Is the CCSD density matrix that of any state? Thiozone (S₃) with S1–S2–S3 at 180°, (8e, 7o)

The model geometry is C2v, with these bond lengths in Å: S1–S2, S2–S3 1.93. Angle: S1–S2–S3 118°. From there the angle S1–S2–S3 is set to 180°. H is the Coulomb Hamiltonian of 8 electrons in the 7 natural orbitals of a ¹A₁ CASSCF/cc-pVDZ solution, with 20 inner orbitals (10 a₁, 1 a₂, 2 b₁, 7 b₂) kept full. This finite model is defined by its integrals in double precision, and its lower bounds say nothing about the continuum.

Orbitals (C2v labels; main atomic weights):
1 (a₁): mainly s; S2 3s 53%, S1/S3 3p 24%
2 (b₁): π(S–S); S2 3p 59%, S1/S3 3p 40%
3 (b₂): σ(S–S); S1/S3 3p 54%, S2 3p 39%
4 (a₂): nonbonding π; S1/S3 3p 98%
5 (b₁): π*(S–S); S1/S3 3p 59%, S2 3p 41%
6 (a₁): σ*(S–S); S1/S3 3p 68%, S2 3s 24%
7 (b₂): σ*(S–S); S1/S3 3p 44%, S2 3p 39%

The determinant Φ with occupations |2222000⟩ lies at −1192.4206 hartree. E is H's lowest singlet eigenvalue, in millihartree (mEh) from there, and −E will be called the correlation energy. Which positivity conditions do the CCSD moments break, and does that take the CCSD energy below E?

Energy bounds are rounded outwards (lower ones down, upper ones up), and the Hartree–Fock, MP2, CCSD and CCSD(T) energies towards E. The bounds' gaps, and the percentages that follow, come from the printed numbers.

⟨H⟩ is linear in the one- and two-electron density matrices (the moments), so its minimum under conditions that every state obeys is a lower bound, here certified in interval arithmetic. The minimizing moments are called the optimum. With annihilators a, occupations n = a†a and their total N, ⟨B†B⟩ ≥ 0 for any linear combination B of monomials aa (D), a†a† (Q) or a†a (G). For aaa (T1) or a†aa (T2), the three-electron terms cancel in ⟨B†B + BB†⟩ ≥ 0. The moments are spin-invariant, and obey the sum rules ⟨X(N − 8)⟩ = ⟨XS_z⟩ = 0 for X = 1 or a†a.

Full CI (136 ¹A₁ functions) gives a state Ψ with the leading weights |2222000⟩ 0.896, |2220200⟩ 0.035, |2211110⟩ 0.024, |2022200⟩ 0.0084, |2112101⟩ 0.0068, |1122110⟩ 0.0063. Ψ proves E ≤ −90.576 and is numerically exact, so a lower bound's gap to that is its own slack. MP2, CCSD (iterated from the CISD amplitudes) and CCSD(T) are floating-point values for the same H, on the restricted Hartree–Fock solution that Φ relaxes to. Its HOMO–LUMO gap is 0.35 hartree. In mEh from Φ, it lies at −2.476, MP2 at −72.334, CCSD at −86.116 and CCSD(T) at −89.060.

The CCSD moments are symmetrized matrix elements between its left (Λ) and right states. They obey the sum rules and give its energy, but since the two states differ, squares need not be positive. Like the optima, they are uncertified. In this selection, n with no arrow counts both spins, and S is an orbital's spin.
rounded mean of | Ψ | CCSD | DQG+T1+T2 | DQG
n₁ | 1.982 | 1.984 | 1.981 | 1.975
n₂ | 1.963 | 1.970 | 1.962 | 1.948
n₃ | 1.942 | 1.949 | 1.940 | 1.939
n₄ | 1.897 | 1.919 | 1.895 | 1.873
n₅ | 0.138 | 0.110 | 0.140 | 0.157
n₆ | 0.060 | 0.052 | 0.063 | 0.079
n₇ | 0.018 | 0.018 | 0.019 | 0.028
a†₅↑a†₅↓a₄↓a₄↑ | −0.181 | −0.162 | −0.180 | −0.210
a†₅↑a†₅↓a₂↓a₂↑ | −0.089 | −0.082 | −0.089 | −0.106
a†₆↑a†₆↓a₃↓a₃↑ | −0.081 | −0.079 | −0.084 | −0.105
S₃·S₆ | −0.019 | −0.016 | −0.018 | −0.015
S₄·S₅ | −0.018 | −0.017 | −0.018 | −0.012

An eigenvalue is the least value of a condition's mean square over B with coefficients of norm 1. For the CCSD moments:
condition | eigenvalue | its operator B
D | −0.00013 | 0.84 a₆↓a₆↑ + 0.49 a₇↓a₇↑ − 0.21 a₅↓a₅↑ + …
Q | −0.00016 | 0.61 a†₃↑a†₄↓ − 0.61 a†₃↓a†₄↑ − 0.34 a†₁↑a†₂↓ + 0.34 a†₁↓a†₂↑ + …
G | −0.00011 | 0.86 a†₄↑a₆↓ + 0.49 a†₂↑a₇↓ − 0.10 a†₅↑a₃↓ + …
T1 | −0.00004 | 0.80 a₆↑a₅↑a₂↑ − 0.60 a₇↑a₆↑a₃↑ + …
T2 | −0.00036 | 0.48 n₅↓a₅↑ + 0.37 a†₃↑a₆↑a₄↑ + 0.35 a†₃↓a₆↓a₄↑ + 0.31 n₆↓a₅↑ + 0.28 a†₃↑a₇↑a₂↑ + …

CCSD violates D, for example on orbitals 1 [mainly s], 2 [π(S–S)], 3 [σ(S–S)], 4 [nonbonding π] and 6, 7 [σ*(S–S)]. Take B₁ = a₃↑a₁↑, B₂ = a₄↑a₂↑ and B₃ = a₇↑a₆↑.
rounded mean of | Ψ | CCSD
B₁†B₁ = n₁↑n₃↑ | 0.962977 | 0.967077
B₂†B₂ = n₂↑n₄↑ | 0.929902 | 0.944075
B₃†B₃ = n₆↑n₇↑ | 0.000947 | 0.000810
B₁†B₂ = a†₁↑a†₃↑a₄↑a₂↑ | −0.000019 | −0.000094
B₁†B₃ = a†₁↑a†₃↑a₇↑a₆↑ | 0.027727 | 0.027862
B₂†B₃ = a†₂↑a†₄↑a₇↑a₆↑ | −0.003130 | −0.003213
For B = 7B₁ − B₂ − 235B₃, the last column gives ⟨B†B⟩ = 49×0.967077 + 0.944075 + 55225×0.000810 + 14×0.000094 − 3290×0.027862 − 470×0.003213 = −0.111676, against 7.721186 in Ψ.

CCSD violates Q, for example on orbitals 3 [σ(S–S)], 4 [nonbonding π], 5 [π*(S–S)] and 6 [σ*(S–S)]. Take B₁ = a†₅↑a†₆↑ and B₂ = a†₃↑a†₄↑.
rounded mean of | Ψ | CCSD
B₁†B₁ = (1−n₅↑)(1−n₆↑) = 1 − n₅↑ − n₆↑ + n₅↑n₆↑ | 0.90970 | 0.92408
B₂†B₂ = (1−n₃↑)(1−n₄↑) = 1 − n₃↑ − n₄↑ + n₃↑n₄↑ | 0.00722 | 0.00455
B₁†B₂ = a₆↑a₅↑a†₃↑a†₄↑ = a†₃↑a†₄↑a₆↑a₅↑ | 0.06856 | 0.06532
In the last column the cross term's size exceeds the Cauchy–Schwarz limit √(0.92408×0.00455) = 0.06484. For B = B₁ − 14B₂, ⟨B†B⟩ = 0.92408 + 196×0.00455 − 28×0.06532 = −0.01308, against 0.40514 in Ψ.

CCSD violates G, for example on orbitals 3 [σ(S–S)], 4 [nonbonding π], 5 [π*(S–S)] and 6 [σ*(S–S)]. Take B₁ = a†₅↑a₃↓, B₂ = a†₃↑a₅↓ and B₃ = a†₄↑a₆↓.
rounded mean of | Ψ | CCSD
B₁†B₁ = n₃↓(1−n₅↑) = n₃↓ − n₃↓n₅↑ | 0.91445 | 0.92861
B₂†B₂ = (1−n₃↑)n₅↓ = n₅↓ − n₃↑n₅↓ | 0.01246 | 0.00897
B₃†B₃ = (1−n₄↑)n₆↓ = n₆↓ − n₄↑n₆↓ | 0.01015 | 0.00741
B₁†B₂ = a†₃↓a₅↑a†₃↑a₅↓ = −a†₃↑a†₃↓a₅↓a₅↑ | 0.01199 | 0.01306
B₁†B₃ = a†₃↓a₅↑a†₄↑a₆↓ = a†₃↓a†₄↑a₆↓a₅↑ | 0.08200 | 0.07865
B₂†B₃ = a†₅↓a₃↑a†₄↑a₆↓ = −a†₄↑a†₅↓a₆↓a₃↑ | 0.00325 | 0.00377
For B = B₁ + 4B₂ − 12B₃, the last column gives ⟨B†B⟩ = 0.92861 + 16×0.00897 + 144×0.00741 + 8×0.01306 − 24×0.07865 − 96×0.00377 = −0.00587, against 0.39133 in Ψ.

CCSD violates T1, for example on orbitals 2 [π(S–S)], 3 [σ(S–S)], 4 [nonbonding π], 5 [π*(S–S)] and 6, 7 [σ*(S–S)]. Take B₁ = a₄↑a₃↑a₂↑, B₂ = a₆↑a₅↑a₂↑ and B₃ = a₇↑a₆↑a₃↑ (braces are anticommutators).
rounded mean of | Ψ | CCSD
{B₁†, B₁} = n₂↑n₃↑n₄↑ + (1−n₂↑)(1−n₃↑)(1−n₄↑) = 1 − n₂↑ − n₃↑ − n₄↑ + n₂↑n₃↑ + n₂↑n₄↑ + n₃↑n₄↑ | 0.910434 | 0.924427
{B₂†, B₂} = n₂↑n₅↑n₆↑ + (1−n₂↑)(1−n₅↑)(1−n₆↑) | 0.007651 | 0.004882
{B₃†, B₃} = n₃↑n₆↑n₇↑ + (1−n₃↑)(1−n₆↑)(1−n₇↑) | 0.000441 | 0.000479
{B₁†, B₂} = [n₂↑ + (1−n₂↑)]a†₃↑a†₄↑a₆↑a₅↑ = a†₃↑a†₄↑a₆↑a₅↑ | 0.068557 | 0.065320
{B₁†, B₃} = −[n₃↑ + (1−n₃↑)]a†₂↑a†₄↑a₇↑a₆↑ = −a†₂↑a†₄↑a₇↑a₆↑ | 0.003130 | 0.003213
{B₂†, B₃} = −[n₆↑ + (1−n₆↑)]a†₂↑a†₅↑a₇↑a₃↑ = −a†₂↑a†₅↑a₇↑a₃↑ | 0.000596 | 0.000618
For B = B₁ − 14B₂ + 11B₃, the last column gives ⟨B†B + BB†⟩ = 0.924427 + 196×0.004882 + 121×0.000479 − 28×0.065320 + 22×0.003213 − 308×0.000618 = −0.009360, against 0.429087 in Ψ.

The lower bounds L are:
conditions | L | gap over −E | seconds
DQ | −433.698 | 379% | 0.03
DQG | −103.981 | 15% | 0.05
DQG+T1 | −96.720 | 6.8% | 0.1
DQG+T1+T2 | −91.312 | 0.81% | 0.5
Each comes with an identity ⟨H⟩ − L = a sum of squares, which holds for any moments that obey the sum rules. Split by condition, the certificates found give, in mEh:
certificate | moments | D | Q | G | T1 | T2 | rounding | ⟨H⟩ − L
DQ | Ψ | 85.786 | 257.336 | – | – | – | 0.000 | 343.122
DQ | CCSD | 85.857 | 261.726 | – | – | – | −0.001 | 347.582
DQG | Ψ | 0.730 | 3.907 | 8.767 | – | – | 0.001 | 13.405
DQG | CCSD | 0.718 | 4.549 | 12.598 | – | – | 0.000 | 17.865
DQG+T1 | Ψ | 0.163 | 0.706 | 2.576 | 2.698 | – | 0.001 | 6.144
DQG+T1 | CCSD | 0.140 | 0.939 | 6.836 | 2.689 | – | 0.000 | 10.604
DQG+T1+T2 | Ψ | 0.000 | 0.015 | 0.232 | 0.001 | 0.487 | 0.001 | 0.736
DQG+T1+T2 | CCSD | 0.000 | 0.040 | 0.872 | 0.001 | 4.284 | −0.001 | 5.196

CCSD is at least 4.460 mEh above E (about 4.9% of −E), although no state has its moments. CCSD(T) is at least 1.516 mEh above E (about 1.7% of −E). MP2 is at least 18.242 mEh above E (about 20% of −E).